Random isotopes in a harmonic hexagonal diamond lattice: the zero-point energy

Atoms of mass 1 on the infinite hexagonal diamond lattice (puckered honeycomb layers, joined by axial bonds) have one displacement x each. A site has 3 layer bonds and 1 axial bond. A bond costs ½K(x_i − x_j)², with K = 1 (layer) and 3 (axial), and each site has a tether 2x². Independently, with probability 1/5, each atom has its mass multiplied by 1/4.
Bound the quantum ground-state energy per atom, e, with ħ = 1.

Bounds and ranges, including those in percent, are rounded outwards (lower ends down, upper ends up). Gaps and other percentages come from the printed bounds.

Let ξ = 1 or 4 be the factor on an atom's inverse mass, so that ξ_k = ⟨ξᵏ⟩ = 1.6, 4, 13.6, 52, 205.6. With D the force-constant matrix in mass-weighted coordinates, e = ½ tr √D per atom. This is 1.555999 to 1.556000 if every ξ = 1, and 3.111999 to 3.112000 if every ξ = 4. It is jointly concave in the ξ's and, as a trace norm, jointly convex in their square roots. By Jensen's inequality, the uniform crystal with ξ = 1.6 gives e ≤ 1.969, and that with ξ = 1.44 = ⟨√ξ⟩² gives e ≥ 1.867. The latter is also the energy of two pure domains, up to rounding.

At most μ₀ = 1 mode per atom can have ω > 0. The moments μ_k = tr Dᵏ per atom are sums over closed walks on the atoms. Staying has the weight 10/m, and stepping along a bond −K/m. Using one atom j times brings a factor ξ_j:
μ₁ = 10ξ₁ = 16
μ₂ = 100ξ₂ + 12ξ₁² = 430.72
μ₃ = 1000ξ₃ + 360ξ₁ξ₂ = 15904
μ₄ = 10000ξ₄ + 4800ξ₁ξ₃ + 2484ξ₂² + 120ξ₁²ξ₂ = 665420.8
μ₅ = 100000ξ₅ + 60000ξ₁ξ₄ + 64200ξ₂ξ₃ + 3000ξ₁²ξ₃ + 3000ξ₁ξ₂² = 29225728

Now 2e sums ω over the modes, and μ_k sums ω²ᵏ. By Hölder's inequality, e ≤ ½√(μ₀μ₁) ≤ 2.0000 and e ≥ ½√(μ₁³/μ₂) ≥ 1.5418. Polynomials that are nonnegative for ω ≥ 0 and have no odd power beyond ω, summed over the modes, do better:
(ω − 3)²(ω − 7)²(ω² + 20ω + 121) = ω⁶ − 137ω⁴ + 9223ω² − 42000ω + 53361 ≥ 0, so 84000e ≤ 53361μ₀ + 9223μ₁ − 137μ₂ + μ₃, or e ≤ 1.8789.
ω(ω − 3)²(ω − 7)²(121ω³ + 2420ω² + 16741ω + 42000) = 121ω⁸ − 14477ω⁶ + 574183ω⁴ − 10257219ω² + 18522000ω ≥ 0, so 37044000e ≥ 10257219μ₁ − 574183μ₂ + 14477μ₃ − 121μ₄, or e ≥ 1.7959.

Such polynomials with n double roots need the moments up to μ_2n, and the best roots are Gauss nodes. The moments are exact, from an expansion in the fluctuations of ξ with the listed number of terms.
n | μ_2n/μ_(2n−1) | terms | e ≥ | e ≤ | gap/upper bound | seconds from n − 1 to n
2 | 41.8 | 370 | 1.825 | 1.877 | 2.8% | 0.002
3 | 45.0 | 2430 | 1.8538 | 1.8707 | 0.90% | 0.004
4 | 46.6 | 14694 | 1.8655 | 1.8688 | 0.18% | 0.02
5 | 48.0 | 86260 | 1.86795 | 1.86862 | 0.036% | 0.1
6 | 49.2 | 499658 | 1.868330 | 1.868583 | 0.014% | 0.8
7 | 50.3 | 2851190 | 1.868498 | 1.868569 | 0.0038% | 7
In all, 1.868498 ≤ e ≤ 1.868569.

The random mixture lies 0.069% to 0.074% above two pure domains, so zero-point motion strictly favours demixing. At other probabilities, with n = 6:
probability | μ₁ | μ₂ | e ≥ | e ≤ | excess over domains
0.1 | 13 | 270.28 | 1.712179 | 1.712377 | 0.03% to 0.05%
0.25 | 17.5 | 511.75 | 1.946370 | 1.946620 | 0.07% to 0.09%
0.5 | 25 | 925 | 2.335960 | 2.336155 | 0.083% to 0.093%
0.75 | 32.5 | 1351.75 | 2.724472 | 2.724620 | 0.054% to 0.060%
0.9 | 37 | 1614.28 | 2.957129 | 2.957178 | 0.024% to 0.027%